The spinless Salpeter equation for a particle of mass 2 in a power-law potential

In the continuum in three dimensions (ħ = c = 1), H = √(p² + 4) + V(r), with V = r^(1/3). Bound the lowest level E for ℓ = 0, 1 and 2. Gaps are relative to the kinetic energy, without the rest mass.

Bounds are rounded outwards (lower ones down, upper ones up). Gaps and other percentages come from the printed numbers.

Two local substitutes for the root give lower bounds. One is Herbst's inequality, which in the sector ℓ is |p| ≥ C/r with C = 2Γ(ℓ/2 + 1)²/Γ(ℓ/2 + ½)². It's applied after √(p² + 4) ≥ s|p| + 2√(1 − s²) for any s in [0, 1]. The other uses that the square root is operator monotone: for any φ(r), 4 + p² ≥ M = 4 + φ′ + (2ℓ + 2)φ/r − φ², so H ≥ V + √M if M ≥ 0. From above, the root lies below each tangent (4 + p² + μ²)/(2μ), which gives a Schrödinger operator, and Ritz's method can take it exactly in momentum space. All bounds are proved in interval arithmetic. Brackets show the gap to the best bound on the other side.

For ℓ = 0, where the kinetic energy is about 0.200 (uncertified):
- With C = 2/π and s = 0.38, V + 0.38C/r ≥ 1.2306, with its minimum at r ≈ 0.79, and the mass adds about 1.8500, so E ≥ 3.080 (115%).
- φ = 1.2r/(0.5 + r) gives M = 4 + 3.6/(0.5 + r) − 1.2r/(0.5 + r)² − 1.44r²/(0.5 + r)² and E ≥ 3.274 (18%), tightest at r ≈ 1.4.
- φ = 1.6r/(0.5 + r) − 0.616r/(1 + r²) gives M = 4 + 4.8/(0.5 + r) − 1.848/(1 + r²) − 1.6r/(0.5 + r)² − 2.56r²/(0.5 + r)² + 1.9712r²/((0.5 + r)(1 + r²)) + 0.852544r²/(1 + r²)² and E ≥ 3.3012 (4.0%), tightest at r ≈ 0.89 and 2.0.
- The best φ solves a Klein–Gordon problem: a validated node count shows 4 + p² ≥ max(3.30843 − V, 0)², so E ≥ 3.30843 (0.40%).
- The nonrelativistic tangent μ = 2 adds 2 to the level of p²/4 + V, at most 1.325396, so E ≤ 3.32540 (8.5%).
- The tangent μ = 2.2 adds about 2.009091 to the level of p²/4.4 + V, at most 1.307472, so E ≤ 3.31657 (4.1%).
- The radial function e^(−0.97r) has ⟨V⟩ ≈ 1.113764 and ⟨p²⟩ = 0.9409, so Jensen's inequality would put its kinetic term below 2.222814. Its momentum density, ∝ p²/(p² + 0.9409)⁴, gives about 2.205703, so E ≤ 3.31947 (5.5%).
- Polynomials of 4, 6 and 8 terms times e^(−2r) give E ≤ 3.3092247, 3.3092212 and 3.3092212 (1.1 s).
So 3.30843 ≤ E ≤ 3.3092212, a gap of 0.40%. The last Ritz step gained under 0.1% of that.

For ℓ = 1, where the kinetic energy is about 0.235 (uncertified):
- With C = π/2 and s = 0.43, V + 0.43C/r ≥ 1.5908, with its minimum at r ≈ 1.7, and the mass adds about 1.8057, so E ≥ 3.396 (63%).
- φ = 1.2r/(0.5 + r) gives M = 4 + 6/(0.5 + r) − 1.2r/(0.5 + r)² − 1.44r²/(0.5 + r)² and E ≥ 3.515 (13%), tightest at r ≈ 2.2.
- The best φ gives E ≥ 3.54408 (0.17%).
- The nonrelativistic tangent μ = 2 adds 2 to the level of p²/4 + V, at most 1.562646, so E ≤ 3.56265 (7.9%).
- The tangent μ = 2.23 adds about 2.011861 to the level of p²/4.46 + V, at most 1.538534, so E ≤ 3.55040 (2.7%).
- The radial function r e^(−r) has ⟨V⟩ ≈ 1.327099 and ⟨p²⟩ = 1, so Jensen's inequality would put its kinetic term below 2.236068. Its momentum density, ∝ p⁴/(p² + 1)⁶, gives about 2.225576, so E ≤ 3.55268 (3.7%).
- Polynomials of 4, 6 and 8 terms times r e^(−2r) give E ≤ 3.5445656, 3.5444816 and 3.5444815 (1.0 s).
So 3.54408 ≤ E ≤ 3.5444815, a gap of 0.17%. The last Ritz step gained under 0.1% of that.

For ℓ = 2, where the kinetic energy is about 0.261 (uncertified):
- With C = 8/π and s = 0.45, V + 0.45C/r ≥ 1.8155, with its minimum at r ≈ 2.5, and the mass adds about 1.7861, so E ≥ 3.601 (43%).
- φ = 1.4r/(1 + r) gives M = 4 + 9.8/(1 + r) − 1.4r/(1 + r)² − 1.96r²/(1 + r)² and E ≥ 3.696 (6.9%), tightest at r ≈ 3.2.
- φ = 1.81r/(1 + r) − 1.47r/(4 + r²) gives M = 4 + 12.67/(1 + r) − 10.29/(4 + r²) − 1.81r/(1 + r)² − 3.2761r²/(1 + r)² + 5.3214r²/((1 + r)(4 + r²)) + 0.7791r²/(4 + r²)² and E ≥ 3.7123 (0.61%), tightest at r ≈ 2.1 and 4.0.
- The best φ gives E ≥ 3.71363 (0.10%).
- The nonrelativistic tangent μ = 2 adds 2 to the level of p²/4 + V, at most 1.734049, so E ≤ 3.73405 (7.8%).
- The tangent μ = 2.26 adds about 2.014956 to the level of p²/4.52 + V, at most 1.704035, so E ≤ 3.71900 (2.1%).
- The radial function r² e^(−1.1r) has ⟨V⟩ ≈ 1.447490 and ⟨p²⟩ = 1.21, so Jensen's inequality would put its kinetic term below 2.282543. Its momentum density, ∝ p⁶/(p² + 1.21)⁸, gives about 2.272823, so E ≤ 3.72032 (2.6%).
- Polynomials of 4, 6 and 8 terms times r² e^(−2r) give E ≤ 3.7141747, 3.7138962 and 3.7138960 (1.1 s).
So 3.71363 ≤ E ≤ 3.7138960, a gap of 0.10%. The last Ritz step gained under 0.1% of that.

The step from ℓ = 0 to ℓ = 1 is therefore between 0.2348 and 0.2361.